A one-dimensional cluster A₂BC with contact forces

The real line holds two bosons A of mass 3, one particle B of mass 5 and one particle C of mass 5. H = Σpᵢ²/2mᵢ + Σgᵢⱼδ(xᵢ − xⱼ) over six pairs (ħ = 1), where g(AA) = −1, g(AB) = 0, g(AC) = −4 and g(BC) = −1. Is A₂BC stable, and where is the bottom E of its spectrum?

Decimal bounds, including those on the margin of stability, are rounded outwards (lower ones down, upper ones up). Percentages come from the printed bounds.

A pair of reduced mass μ has the cusp exp(−κ|x|), with κ = −μg: κ(AA) = 1 × 3/2 = 3/2, κ(AB) = 0 × 15/8 = 0, κ(AC) = 4 × 15/8 = 15/2 and κ(BC) = 1 × 5/2 = 5/2. So A₂ is bound at −½ × 3/2 × 1 = −3/4, AC is bound at −½ × 15/2 × 4 = −15 and BC is bound at −½ × 5/2 × 1 = −5/4.

Hall–Post: the internal kinetic energy is the sum of the pairs' relative ones with weights (mᵢ + mⱼ)/16, and each weight divides that pair's energy. That gives E ≥ −(3/4)/(3/8) − 2 × 15/(1/2) − (5/4)/(5/8) = −64.

Barta: E is at least the least Hψ/ψ of any positive ψ. The product ψ of the six cusps cancels every δ, and decays in each gap at the rate a = Σκ of the pairs spanning it. With vᵢ = −∂ᵢ ln ψ/mᵢ, the six orderings up to reflection have
ordering | a | v | Hψ/ψ = −Σ½mv² | probability
AABC | 9, 15, 35/2 | −3, −2, −1/2, 7/2 | −27/2 − 6 − 5/8 − 245/8 = −203/4 | 3/77
AACB | 9, 15, 5/2 | −3, −2, 5/2, 1/2 | −27/2 − 6 − 125/8 − 5/8 = −143/4 | 3/11
ABAC | 9, 23/2, 35/2 | −3, −1/2, −2, 7/2 | −27/2 − 5/8 − 6 − 245/8 = −203/4 | 90/1771
ABCA | 9, 23/2, 9 | −3, −1/2, 1/2, 3 | −27/2 − 5/8 − 5/8 − 27/2 = −113/4 | 25/253
ACAB | 9, 23/2, 5/2 | −3, −1/2, 3, 1/2 | −27/2 − 5/8 − 27/2 − 5/8 = −113/4 | 90/253
BAAC | 5/2, 23/2, 35/2 | −1/2, −3, −2, 7/2 | −5/8 − 27/2 − 6 − 245/8 = −203/4 | 324/1771
The least value, in AABC, ABAC and BAAC, proves E ≥ −203/4 = −50.7500. The probabilities go as 1/Πa, and averaging gives E ≤ −1603/44 ≤ −36.4318.

The v need not be a gradient. Squaring ∂ᵢ + mᵢvᵢ proves E ≥ −max Σ½mv² whenever the separation speeds of two neighbours, before and after their exchange, add up to at least −2g: 2 for AA, 0 for AB, 8 for AC and 2 for BC. The optimum rounds to this, with v reversed and negated in mirror images.
ordering | v | Σ½mv²
AABC | −2.58, −1.58, −0.54, 3.02 | 37.2592
AACB | −3.14, −2.14, 2.37, 0.81 | 37.3413
ABAC | −2.57, −0.54, −1.58, 3.03 | 37.3332
ABCA | −3.17, −0.67, 0.33, 3.72 | 37.22545
ACAB | −3.73, −0.33, 3.16, 0.66 | 37.209
BAAC | −0.54, −2.57, −1.57, 3.03 | 37.28595
In ACAB, for instance, AC has 3.4 + 4.6 = 8 with CAAB, CA has 3.49 + 4.51 = 8 with AACB and AB has −2.5 + 2.5 = 0 with ACBA. Hence E ≥ −37.3413.

For an upper bound, let the rate in a gap depend freely on the two groups that it separates: a = 9.9 for A–ABC, 3.2 for B–A₂C, 16.1 for C–A₂B, 15.5 for A₂–BC and 11.9 for AB–AC.
ordering | probability, rounded to sum to 1 | v | Σ½mv² | contacts Σga
AABC | 0.0499 | −3.3, −28/15, −0.12, 3.22 | 47.52 | −9.9 − 16.1 = −26
AACB | 0.2511 | −3.3, −28/15, 2.46, 0.64 | 37.71 | −9.9 − 62 − 3.2 = −75.1
ABAC | 0.0650 | −3.3, −0.4, −1.4, 3.22 | 45.60 | −64.4
ABCA | 0.1057 | −3.3, −0.4, 0.4, 3.3 | 33.47 | −11.9 − 39.6 = −51.5
ACAB | 0.3271 | −3.3, −0.4, 2.9, 0.64 | 30.37 | −39.6 − 47.6 = −87.2
BAAC | 0.2012 | −0.64, −2.9, −1.4, 3.22 | 42.50 | −11.9 − 64.4 = −76.3
The unrounded entries give E ≤ −36.8286, and sums of 3, 8 and 24 such functions, with identical particles told apart and then symmetrized, give −36.8951, −36.9656 and −36.9880 (1.2 s).

Against E ≤ −36.9880, relative gaps are 73% for Hall–Post, 37% for Barta and 0.77% for the unrounded v, whose bound is −37.2720 (20 ms). Uncertified, the optimum's multipliers (and the trial state) give probability 0.296 (0.316) to ACAB, 0.240 (0.246) to AACB and 0.219 (0.207) to BAAC, the trial state's three likeliest orderings, while ⟨δ⟩ is 5.04 (5.24) for AA, 2.37 (2.44) for AB, 8.28 (8.22) for AC and 3.27 (2.99) for BC.

The same bound on the fragments gives thresholds of at least −35.5987 for B + A₂C, at least −16.5073 for A + ABC, −15 for AB + AC, −2 for A₂ + BC and at least −0.7501 for C + A₂B. So A₂BC is stable, by at least 1.3893, or about 3.8% of |E|.